Casimir bounds for Mn₈ as an 8-site fragment of the face-centred cubic lattice

All 8 sites are Mn³⁺ (s = 2). H = Σ J Sᵢ·Sⱼ over 10 bonds (model values, cm⁻¹):
J = 10 on 2–6, 2–7, 3–6, 3–7, 6–7
J = 4 on 1–2, 1–5, 2–3, 3–4, 4–8
Bound E₀, the lowest of its 390,625 energies, by splitting H into solvable pieces.

Bounds are rounded outwards (lower ones down, upper ones up). Gaps, the slack and its shares come from the printed numbers.

If H is a sum of pieces, E₀ is at least the sum of their lowest eigenvalues. S(A) sums the spins on the sites A, so S(A)² = Σ s(s+1) + 2Σ Sᵢ·Sⱼ. Two such spins of sizes a and b, coupled to c (written a ⊗ b → c), have S(A)·S(B) = [c(c+1) − a(a+1) − b(b+1)]/2. Images are under the 4 symmetries generated by (6 7) and (1 4)(2 3)(5 8).

Minimizing each bond, E₀ ≥ −5×4×2×(2 + 1) − 5×10×2×(2 + 1) = −420. That would need S₂·S(1,3,6,7) = −4×6 = −24, below its minimum −18.

A star is a site with some of its neighbours. A linear program shares the couplings among stars:
  2 S₂·S(3,6,7) ≥ −2×2×(6 + 1) = −28; likewise S₃·S(2,6,7)
  5 S₆·S(2,3,7) ≥ −5×2×(6 + 1) = −70; likewise S₇·S(2,3,6)
  4 S₁·S(2,5) ≥ −4×2×(4 + 1) = −40; likewise S₄·S(3,8)
  3 S₂·S(6,7) ≥ −3×2×(4 + 1) = −30; likewise S₃·S(6,7)
Pairs in several pieces get their full J: 2×2 = 4 on 2–3; 5 + 3 + 2 = 10 on 2–6; 2×5 = 10 on 6–7 (and pairs equivalent by symmetry). So E₀ ≥ −2×28 − 2×70 − 2×40 − 2×30 = −336. No weights do better: ⟨Sᵢ·Sⱼ⟩ = −4 on 1–2, 2–3, 3–4, 6–7; −6 on 1–5, 4–8; −5 on 2–6, 2–7, 3–6, 3–7 obeys all such inequalities at this energy. But it makes S(2,3,6,7)² = 24 + 2×(−2×4 − 4×5) = −32, below its minimum 0.

Adding triangles and tetrahedra:
  5 S(2,3,6,7)² ≥ 0
  4 S₁·S(2,5) ≥ −4×2×(4 + 1) = −40; likewise S₄·S(3,8)
  −6 S₂·S₃ ≥ −6×2×2 = −24
Pairs in several pieces get their full J: 10 − 6 = 4 on 2–3 (and pairs equivalent by symmetry). Subtract the squares' s(s+1) terms, 20×6 = 120. So E₀ ≥ −2×40 − 24 − 120 = −224. Bicliques such as S(2,3)·S(6,7) gain nothing.

Any state's mean energy bounds E₀ from above. A collinear state with 2, 3, 5, 8 down frustrates 2–3, 6–7 and gives −4×40 − 4×16 + 16 + 40 = −168. In a coupled state Sᵢ acts as gᵢS(A) (projection theorem), with g = 1 at first. Joining A to B adds the energy K times the product S(A)·S(B), where K = Σ J gᵢgⱼ over the bonds between them:
  Align S(1,4,6) to 6: g = 1/3.
  Align S(2,3) to 4: g = 1/2, inner bonds 4×4 = 16.
  Align S(5,8) to 4: g = 1/2.
  S(2,3) with S₇, 4 ⊗ 2 → 2: product (6 − 20 − 6)/2 = −10, K = 2×10×(1/2) = 10, energy −100; g scales by (20 − 10)/6 = 5/3 and −2/3.
  S(2,3,7) with S(5,8), 2 ⊗ 4 → 6: product (42 − 6 − 20)/2 = 8, K = 0, energy 0; g scales by (6 + 8)/42 = 1/3 and 2/3.
  S(1,4,6) with S(2,3,5,7,8), 6 ⊗ 6 → 0: product (0 − 42 − 42)/2 = −42, K = 2×4×(5/18)×(1/3) + 2×4×(1/3)×(1/3) + 2×10×(5/18)×(1/3) + 10×(−2/9)×(1/3) = 74/27, energy −1036/9.
So E₀ ≤ 16 − 100 − 1036/9 = −1792/9, with S = 0.

method | certified E₀ | relative gap to −211.04
10 bonds | ≥ −420.00 | 99.0%
+ 32 stars | ≥ −336.00 | 59%
+ 5 triangles and tetrahedra | ≥ −224.00 | 6.1%
+ 3 bicliques | ≥ −224.00 | 6.1%
+ mixtures of S(A)², S(B)², S(A)·S(B) (0.1 s) | ≥ −224.00 | 6.1%
SDP, ⟨O†O⟩ ≥ 0 for O linear in the spins (13 moments, <0.1 s) | ≥ −252.01 | 19%
SDP, O quadratic (161 moments, 0.1 s) | ≥ −212.04 | 0.47%
collinear | ≤ −168.00 | 20%
coupled | ≤ −199.11 | 5.7%
matrix-product state (69 multiplets kept, S = 0, 1 s) | ≤ −211.04 | 0

Uncertified ⟨Sᵢ·Sⱼ⟩, averaged over images, in the matrix-product state (coupled state in brackets): −3.72 (−3.89) on 1–2, −5.55 (−4.67) on 1–5, 3.88 (4.00) on 2–3, −4.81 (−4.44) on 2–6, 4.00 (3.11) on 6–7. The last split's slack, −211.04 + 224 = 12.96, divides among its pieces by how far their means in that state (from unrounded correlations) exceed their minima:
piece | mean | minimum | share with images
5 S(2,3,6,7)² | 6.4 | 0 | 49%
4 S₁·S(2,5) | −37.1 | −40 | 45%
−6 S₂·S₃ | −23.26 | −24 | 6%